A correlation in the three-state Potts ferromagnet on the diamond lattice

The infinite diamond lattice has sites A and B in each cell (x,y,z). The bonds are A–B, A–B(−1,0,0), A–B(0,−1,0), A–B(0,0,−1) and their translates, where a bare letter means cell 0. Each site has one of the colours a, b, c, and δᵢⱼ is 1 for equal colours and 0 otherwise. The Boltzmann weight has a factor (4/3)^δᵢⱼ for each bond. Bound ⟨δᵢⱼ⟩ on sites A and B(0,−1,0), averaged over the lattice's symmetries, in any periodic Gibbs state.

Bounds are rounded outwards (lower ones down, upper ones up), and the gaps between them come from the printed numbers.

Averaging over lattice symmetries and permuting the colours keeps a state Gibbs. In a Gibbs state any finite set of free sites has Boltzmann probabilities given its boundary (the Dobrushin–Lanford–Ruelle equations), but the boundary's distribution is unknown. So any quantity's average lies between its least and greatest conditional mean, and terms that average to zero by symmetry may be added to it first. The tables give these conditional means, with one boundary state for each distinct row of means, and in each ⟨X⟩ is the wanted average.

Let site 0 = A be free, with the boundary 1 = B, 2 = B(−1,0,0), 3 = B(0,−1,0), 4 = B(0,0,−1). Take X = (δ₀₁ + δ₀₂ + δ₀₃ + δ₀₄)/4.
boundary | odds a:b:c | X
aaaa | 256:81:81 | 128/209
aaab | 64:36:27 | 57/127
aabb | 16:16:9 | 16/41
aabc | 4:3:3 | 7/20
X is least at aabc, so ⟨X⟩ ≥ 7/20. X is greatest at aaaa, so ⟨X⟩ ≤ 128/209.

Let sites 0 = B(−1,0,0) and 1 = A be free, with the boundary 2 = A(−1,0,0), 3 = A(−1,1,0), 4 = A(−1,0,1), 5 = B, 6 = B(0,−1,0), 7 = B(0,0,−1). Take X = δ₀₁, Y = (δ₀₂ + δ₀₃ + δ₀₄ + δ₁₅ + δ₁₆ + δ₁₇)/6, V = (δ₀₅ + δ₀₆ + δ₀₇ + δ₁₂ + δ₁₃ + δ₁₄)/6 and W = (δ₂₃ + δ₂₄ + δ₃₄ + δ₅₆ + δ₅₇ + δ₆₇)/6. By symmetry ⟨X⟩ = ⟨Y⟩ and ⟨V⟩ = ⟨W⟩.
boundary | X | Y | V | W | X + (7/11)(X − Y) − (4/23)(V − W) | X + (23/31)(X − Y) − (1/15)(V − W)
aaaaaa | 0.46942 | 0.56527 | 0.56527 | 1 | 0.484 | 0.4273
aaaaab | 172/397 | 0.480 | 0.450 | 2/3 | 0.441 | 0.413
aaaabb | 52/131 | 0.468 | 0.341 | 2/3 | 0.408 | 0.366
aaaabc | 2/5 | 155/354 | 0.344 | 1/2 | 0.403 | 0.382
aaabbb | 0.3643 | 0.5306 | 0.2456 | 1 | 0.390 | 0.291
aaabbc | 24/65 | 0.4597 | 0.2479 | 2/3 | 0.3845 | 0.330
aabaab | 13/31 | 0.4025 | 0.4025 | 1/3 | 0.418 | 0.427
aabaac | 0.4123 | 0.4007 | 0.3764 | 1/3 | 0.412 | 0.418
aababb | 155/381 | 0.398 | 0.366 | 1/3 | 0.407 | 0.411
aababc | 2/5 | 27/74 | 249/740 | 1/6 | 0.393 | 0.415
aabacc | 16/41 | 0.393 | 0.308 | 1/3 | 0.393 | 0.390
aabbcc | 0.38070 | 0.39039 | 0.27627 | 1/3 | 0.3845 | 0.377
abcabc | 2/5 | 1/3 | 1/3 | 0 | 1459/3795 | 0.427
X + (7/11)(X − Y) − (4/23)(V − W) is least at abcabc, so ⟨X⟩ ≥ 1459/3795. X + (23/31)(X − Y) − (1/15)(V − W) is greatest at aaaaaa, so ⟨X⟩ ≤ 0.4273.

Using every such identity gives a linear program for the boundary states' probabilities. Each row below adds one set of free sites, which replaces any that it contains. Gaps are relative to |⟨δᵢⱼ⟩ − 1/3|, the distance from random states, which is 0.0682 at the last row's midpoint.
region added | unknowns | ⟨δᵢⱼ⟩ ≥ | ⟨δᵢⱼ⟩ ≤ | gap | time
each single site | 4 | 0.350 | 0.613 | 386% | 0.01 s
B(−1,0,0), A | 22 | 0.384 | 0.428 | 65% | 0.02 s
B(0,−1,0), A(1,−1,0), A | 314 | 0.396 | 0.407 | 16% | 0.4 s

In row 2, the range is [0.364, 0.470] from one region and its own symmetries alone, the same with identities between single sites and [0.384, 0.428] with those between pairs. The largest shifts, in total variation, that each neighbour alone can cause in a site's distribution sum to as much as 4×592/5207 ≈ 0.455, so Dobrushin's criterion proves the Gibbs state unique. With the weight (4/3)^(δᵢⱼ) changed to w^(δᵢⱼ), row 2 gives [0.353, 0.358] at w = 11/10, [0.368, 0.385] at w = 6/5, [0.409, 0.564] at w = 5/3 and [0.436, 0.864] at w = 5/2.